Interstitial ordering on the honeycomb lattice, with a hard core, V₅, V₆ and V₇

The infinite honeycomb lattice consists of the integer points (x, y) with x − y not divisible by 3, with metric R² = x² + xy + y². Each site has an occupation n = 0 or 1, and H = Σ V nᵢnⱼ, counting each pair once, with couplings labelled by symmetry class. No two particles may form a pair of class 1, 2, 3 or 4. The particles model guest atoms in one gallery of prismatic sites, ignoring any lower symmetry of the host.

class | R² | example | pairs per site
1 | 1 | (1,0) to (0,1) | 3/2
2 | 3 | (2,0) to (0,1) | 3
3 | 4 | (−1,0) to (1,0) | 3/2
4 | 7 | (−2,0) to (0,1) | 3
5 | 9 | (−2,0) to (1,0) | 3
6 | 12 | (−2,0) to (0,2) | 3
7 | 13 | (4,0) to (0,1) | 3

Bound the least energy per site E₀ at each filling θ from 0 to close packing, for (V₅, V₆, V₇) = (8, 7, −2), (4, 1, 1), (20, 6, −15) and (4, 1, −1).

With spatial averages θ = ⟨n⟩ and P = ⟨nᵢnⱼ⟩, the energy per site is E = 3V₅P₅ + 3V₆P₆ + 3V₇P₇. An inequality that holds in every state of a small cluster can be averaged over all the cluster's symmetry images. That makes it a linear constraint on these moments in any configuration, periodic or not. Below, a, b, c, … are the values on a cluster's sites, in order, and brackets give the classes of their pairs. Coexisting domains of two structures attain the chord between their points (θ, E). Kanamori's method proves a chord to be E₀ by writing E minus the chord as a sum of nonnegative terms.

For (8, 7, −2), E = 24P₅ + 21P₆ − 6P₇. A search of periodic cells suggests these structures, with moments (θ, P₅, P₆, P₇):
I: the empty lattice; (0, 0, 0, 0); E = 0
II: particles only where 2x + 7y ≡ 1, 14 mod 36 (24-site cell); (1/12, 0, 0, 1/24); E = −1/4
III: particles only where 4x − y ≡ 1, 17 mod 33 (22-site cell); (1/11, 0, 0, 1/33); E = −2/11
IV: particles only where 7x − y ≡ 1, 5 mod 24 (16-site cell); (1/8, 1/24, 0, 1/24); E = 3/4
V: particles only at (0,1), with periods (3,0), (0,3) (6-site √3×√3 cell); (1/6, 1/6, 0, 0); E = 4

On the 4-site cluster a (1,−1), b (1,0), c (4,0), d (0,1) [ab, ad, bd excluded; bc in class 5; ac, cd in 7], the integer N = a+b−c+d has ⟨N⟩ = 2θ and ⟨N²⟩ = 4θ − 2P₅ − 4P₇, so N(N−1) ≥ 0 gives L₁ = θ − P₅ − 2P₇ ≥ 0.
Chord I–II is exact, as E + 3θ = 3L₁ + 27P₅ + 21P₆ ≥ 0.
On the 16-site cluster a (0,−1), b (1,−1), c (3,−1), d (4,−1), e (−1,0), f (1,0), g (2,0), k (4,0), l (−1,1), m (0,1), o (2,1), p (3,1), r (0,2), s (1,2), t (−1,3), u (1,3), add these lines, whose means follow the arrows:
  2(a + d) + e + k − 2(b + c + f + g + l + m + o + p + r + s + t + u) → −18θ
  4(ar + ds) + 2(bs + cr + fu + gt + lo + mp) − (eg + fk) → 18P₅
  4(lu + pt) + 2(bp + bt + cl + cu) − (es + kr) − 2(ao + dm) → 10P₆
  −(bk + ce + eo + km) − 2(as + at + dr + du) → −12P₇
  2(bu + ct + lp) − 6ad → 0, in a further class 8, with R² = 16
  2(eu + kt) − 2(ap + dl) → 0, in a further class 9, with R² = 19
  4(au + dt) − (ep + kl) − 3(ak + de) → 0, in a further class 10, with R² = 21
Over 94 allowed states the least sum is −2, so L₂ = 1 − 9θ + 9P₅ + 5P₆ − 6P₇ ≥ 0.
Chord II–III is exact, as E − (9θ − 1) = L₂ + 15P₅ + 16P₆ ≥ 0.
On a (2,−2), b (3,−2), c (0,−1), d (1,−1), e (3,−1), f (−1,0), g (1,0), k (2,0), l (−1,1), m (0,1), o (2,1), p (0,2), r (1,2) [57 pairs excluded; al, ao, bm, ce, cp, dr, ep, fk, lo in 5; ap, bf, br, co, el, fr in 6; ar, bl, bp, cr, ef, fo in 7], N = a+b+c+d+e+f+g+k+l+m+o+p+r has ⟨N⟩ = 13θ and ⟨N²⟩ = 13θ + 18P₅ + 12P₆ + 12P₇, so (N−1)(N−2) ≥ 0 gives L₃ = 1 − 13θ + 9P₅ + 6P₆ + 6P₇ ≥ 0.
Chord III–IV is exact, as E − ((82/3)θ − 8/3) = (11/6)L₂ + (5/6)L₃ + (41/6)P₆ ≥ 0.
On a (0,−1), b (1,−1), c (−1,0), d (1,0), e (2,0), f (−1,1), g (0,1), k (−2,2), l (0,2) [ab, ac, ad, ae, af, ag, ak, bc, bd, be, bf, bg, bl, cd, cf, cg, ck, cl, de, df, dg, dk, dl, ef, eg, el, fg, fk, fl, gk, gl, kl excluded; al, bk, ce in 5; ek in 6], N = a+b+c+d+e+f+g+k+l has ⟨N⟩ = 9θ and ⟨N²⟩ = 9θ + 6P₅ + 2P₆, so (N−1)(N−2) ≥ 0 gives L₄ = 1 − 9θ + 3P₅ + P₆ ≥ 0.
Chord IV–V is exact, as E − (78θ − 9) = 3L₁ + 9L₄ + 12P₆ ≥ 0.
On (1,0), (4,0), (0,2) [ac excluded; ab in 5; bc in 6], (a−b+c)(a−b+c−1) ≥ 0 gives L₅ = θ − P₅ − P₆ ≥ 0.
Also 1/6 − θ = (1/6)L₄ + (1/2)L₅ + (1/3)P₆, so V is close-packed.

So at chemical potential μ the ground state has θ = 1/12 for −3 < μ < 9, θ = 1/11 for 9 < μ < 82/3 and θ = 1/8 for 82/3 < μ < 78. A linear program at fixed θ also bounds E₀, starting from the range that the one-site moment leaves each term alone (Fréchet's inequalities). The table gives its bound at the θ of II, III, IV and V as larger clusters are admitted, and the worst gap there, relative to |E| = 4 of V.

θ | 1/12 | 1/11 | 1/8 | 1/6 | gap
each term alone (Fréchet) | −1/2 | −6/11 | −3/4 | −1 | 125%
plus L on ≤ 3 sites | −1/2 | −6/11 | −3/4 | −1 | 125%
plus L on ≤ 4 sites | −1/4 | −3/11 | −3/8 | −1/2 | 113%
plus L on ≤ 9 sites | −1/4 | −3/11 | 3/4 | 4 | 2.3%
plus L on ≤ 13 sites | −1/4 | −3/11 | 3/4 | 4 | 2.3%
plus L on ≤ 16 sites | −1/4 | −2/11 | 3/4 | 4 | 0

For (4, 1, 1), E = 12P₅ + 3P₆ + 3P₇. The candidates are:
I: θ = 0, E = 0
VI: particles only at (4,−3), (0,1), (5,1), (0,5), with periods (9,0), (0,9) (54-site 3√3×3√3 cell); (2/27, 0, 0, 0); E = 0
VII: particles only where 4x − y ≡ 1, 17 mod 36 (24-site cell); (1/12, 0, 0, 1/72); E = 1/24
VIII: particles only where 7x − y ≡ 1, 5 mod 30 (20-site cell); (1/10, 0, 1/30, 1/60); E = 3/20
IX: particles only at (1,0), with periods (2,2), (−2,4) (8-site 2×2 cell); (1/8, 0, 1/8, 0); E = 3/8
V: θ = 1/6, E = 2

Chord I–VI is exact, as E = 12P₅ + 3P₆ + 3P₇ ≥ 0.
On a (2,−2), b (3,−2), c (0,−1), d (1,−1), e (3,−1), f (4,−1), g (−1,0), k (1,0), l (2,0), m (4,0), o (−1,1), p (0,1), r (2,1), s (3,1), t (−2,2), u (0,2), v (1,2), w (3,2), β (−1,3), γ (1,3), add:
  −(o + s) − 3(c + f + g + m) − 4(a + b + d + e + k + l + p + r + u + v) → −54θ
  4(ar + bp + ce + df + dv + eu) + 3(cu + fv + gl + km) + 2(ao + bs + dt + ew) + gβ + mγ + or + ps → 48P₅
  4(au + bv) + 3(am + bg + cr + fp + gv + mu) + 2(ds + eo) − (oγ + sβ) → 28P₆
  4(as + av + bo + bu) + 3(cv + dm + eg + fu + gr + mp) + cβ + fγ → 36P₇
  2cf − 2os → 0, in class 8
  2(aw + bt + cm + fg) − (cγ + fβ) − 3(ow + st) → 0, in class 10
  2gm − 2tw → 0, in a further class 11, with R² = 25
Over 201 allowed states the least sum is −4, so L₆ = 2 − 27θ + 24P₅ + 14P₆ + 18P₇ ≥ 0.
Chord VI–VII is exact, as E − ((9/2)θ − 1/3) = (1/6)L₆ + 8P₅ + (2/3)P₆ ≥ 0.
Chord VII–VIII is exact, as E − ((13/2)θ − 1/2) = (1/2)L₃ + (15/2)P₅ ≥ 0.
On a (2,−2), b (0,−1), c (1,−1), d (3,−1), e (−1,0), f (1,0), g (2,0), k (−1,1), l (0,1), m (2,1), o (0,2), p (1,2) [50 pairs excluded; ak, am, bd, bo, cp, do, eg, km in 5; ao, bm, dk, ep in 6; ap, bp, de, em in 7], N = a+b+c+d+e+f+g+k+l+m+o+p has ⟨N⟩ = 12θ and ⟨N²⟩ = 12θ + 16P₅ + 8P₆ + 8P₇, so (N−1)(N−2) ≥ 0 gives L₇ = 1 − 12θ + 8P₅ + 4P₆ + 4P₇ ≥ 0.
Chord VIII–IX is exact, as E − (9θ − 3/4) = (3/4)L₇ + 6P₅ ≥ 0.
Chord IX–V is exact, as E − (39θ − 9/2) = (9/2)L₄ + (3/2)L₅ + 3P₇ ≥ 0.
So θ = 2/27 for 0 < μ < 9/2, θ = 1/12 for 9/2 < μ < 13/2, θ = 1/10 for 13/2 < μ < 9 and θ = 1/8 for 9 < μ < 39. At θ = 1/6 the linear program's bound, with Fréchet's inequalities always kept, drops from 2 to 17/20 without L₄ and 11/6 without L₅. No other single L matters there.

For (20, 6, −15), E = 60P₅ + 18P₆ − 45P₇. The candidates are:
I: θ = 0, E = 0
II: θ = 1/12, E = −15/8
X: particles only at (2,−3), (−8,0), (4,0), (0,1), (−6,2), (3,4), with periods (5,5), (9,−9) (60-site cell); (1/10, 0, 1/30, 1/30); E = −9/10
IV: θ = 1/8, E = 5/8
V: θ = 1/6, E = 10

Chord I–II is exact, as E + (45/2)θ = (45/2)L₁ + (165/2)P₅ + 18P₆ ≥ 0.
On a (1,−1), b (1,0), c (4,0), d (0,1), e (0,2) [ab, ad, ae, bd, be, de excluded; bc in 5; ce in 6; ac, cd in 7], N = a+b−c+d+e has ⟨N⟩ = 3θ and ⟨N²⟩ = 5θ − 2P₅ − 2P₆ − 4P₇, so N(N−1) ≥ 0 gives L₈ = θ − P₅ − P₆ − 2P₇ ≥ 0.
On the sites of L₆, add:
  8(a + b) + g + m − 6(d + e + k + l + o + p + r + s + u + v + β + γ) → −54θ
  8(tv + uw) + 6(dv + eu + kγ + lβ + or + ps) + 2(cu + fv) − (gl + km) → 54P₅
  6(ds + dβ + eo + eγ + oγ + sβ) − (am + bg) − 8(au + bv) → 18P₆
  −(dm + eg + gr + mp) − 8(as + av + bo + bu) → −36P₇
  6(dγ + eβ + os) − 2cf − 8(at + bw) → 0, in class 8
  8(ow + st) + 2(cγ + fβ) − (cm + fg + gs + mo) − 8(aw + bt) → 0, in class 10
  2tw − 2gm → 0, in class 11
Over 201 allowed states the least sum is −6, so L₉ = 1 − 9θ + 9P₅ + 3P₆ − 6P₇ ≥ 0.
Chord II–X is exact, as E − ((117/2)θ − 27/4) = (9/4)L₈ + (27/4)L₉ + (3/2)P₅ ≥ 0.
Chord X–IV is not proved: E − (61θ − 253/36) = (5/12)L₇ + (7/2)L₈ + (119/18)L₉ + (2/3)P₅ ≥ 0 falls 1/36 short, at moments (1/9, 0, 1/18, 1/36) for which no structure was found.
Chord IV–V is exact, as E − (225θ − 55/2) = (55/2)L₄ + (45/2)L₈ + 13P₆ ≥ 0.
So θ = 1/12 for −45/2 < μ < 117/2. This leaves out the structures next to an unproved chord. At θ = 1/6 the linear program's bound drops from 10 to 65/12 without L₄. No other single L matters there.

For (4, 1, −1), E = 12P₅ + 3P₆ − 3P₇. The candidates are:
I: θ = 0, E = 0
II: θ = 1/12, E = −1/8
III: θ = 1/11, E = −1/11
XI: particles only at (2,−3), (−2,−1), (4,0), (0,1), (0,5), (2,7), with periods (−6,9), (7,4) (58-site cell); (3/29, 0, 1/29, 5/174); E = 1/58
XII: particles only at (−1,−2), (4,−1), (−5,0), (0,1), (6,2), (2,3), with periods (8,−4), (1,10) (56-site cell); (3/28, 0, 1/21, 1/42); E = 1/14
IX: θ = 1/8, E = 3/8
V: θ = 1/6, E = 2

Chord I–II is exact, as E + (3/2)θ = (3/2)L₁ + (27/2)P₅ + 3P₆ ≥ 0.
Chord II–III is exact, as E − ((9/2)θ − 1/2) = (1/2)L₉ + (15/2)P₅ + (3/2)P₆ ≥ 0.
On a (2,−2), b (3,−2), c (0,−1), d (1,−1), e (3,−1), f (4,−1), g (1,0), k (2,0), l (4,0), m (−1,1), o (0,1), p (2,1), r (3,1), s (0,2), t (1,2), u (3,2), v (1,3), add:
  −(d + e + g + k + m + o + p + r + s + t + v) → −11θ
  bo + cs + dt + es + ft + gv + mp + or + su → 9P₅
  dr + em + ev + mv → 4P₆
  dv + mr − (bu + cf) → 0, in class 8
  cv + mu − (au + cl) → 0, in class 10
Over 105 allowed states the least sum is −1, so L₁₀ = 1 − 11θ + 9P₅ + 4P₆ ≥ 0.
Chord III–XI is exact, as E − ((69/8)θ − 7/8) = (1/2)L₉ + (3/8)L₁₀ + (33/8)P₅ ≥ 0.
Chord XI–XII is not proved: E − ((44/3)θ − 167/108) = (43/36)L₇ + (17/6)L₈ + (19/54)L₉ + (19/9)P₅ ≥ 0 falls 5/108 short.
Chord XII–IX is not proved: E − (17θ − 65/36) = (19/12)L₇ + 4L₈ + (2/9)L₉ + (4/3)P₅ ≥ 0 falls 1/18 short, at moments (1/9, 0, 1/18, 1/36) for which no structure was found.
Chord IX–V is exact, as E − (39θ − 9/2) = (9/2)L₄ + (3/2)L₈ ≥ 0.
So θ = 1/12 for −3/2 < μ < 9/2 and θ = 1/11 for 9/2 < μ < 69/8. This leaves out the structures next to an unproved chord. At θ = 1/6 the linear program's bound drops from 2 to 5/4 without L₄. No other single L matters there.

The searches whose results were kept took 3 s.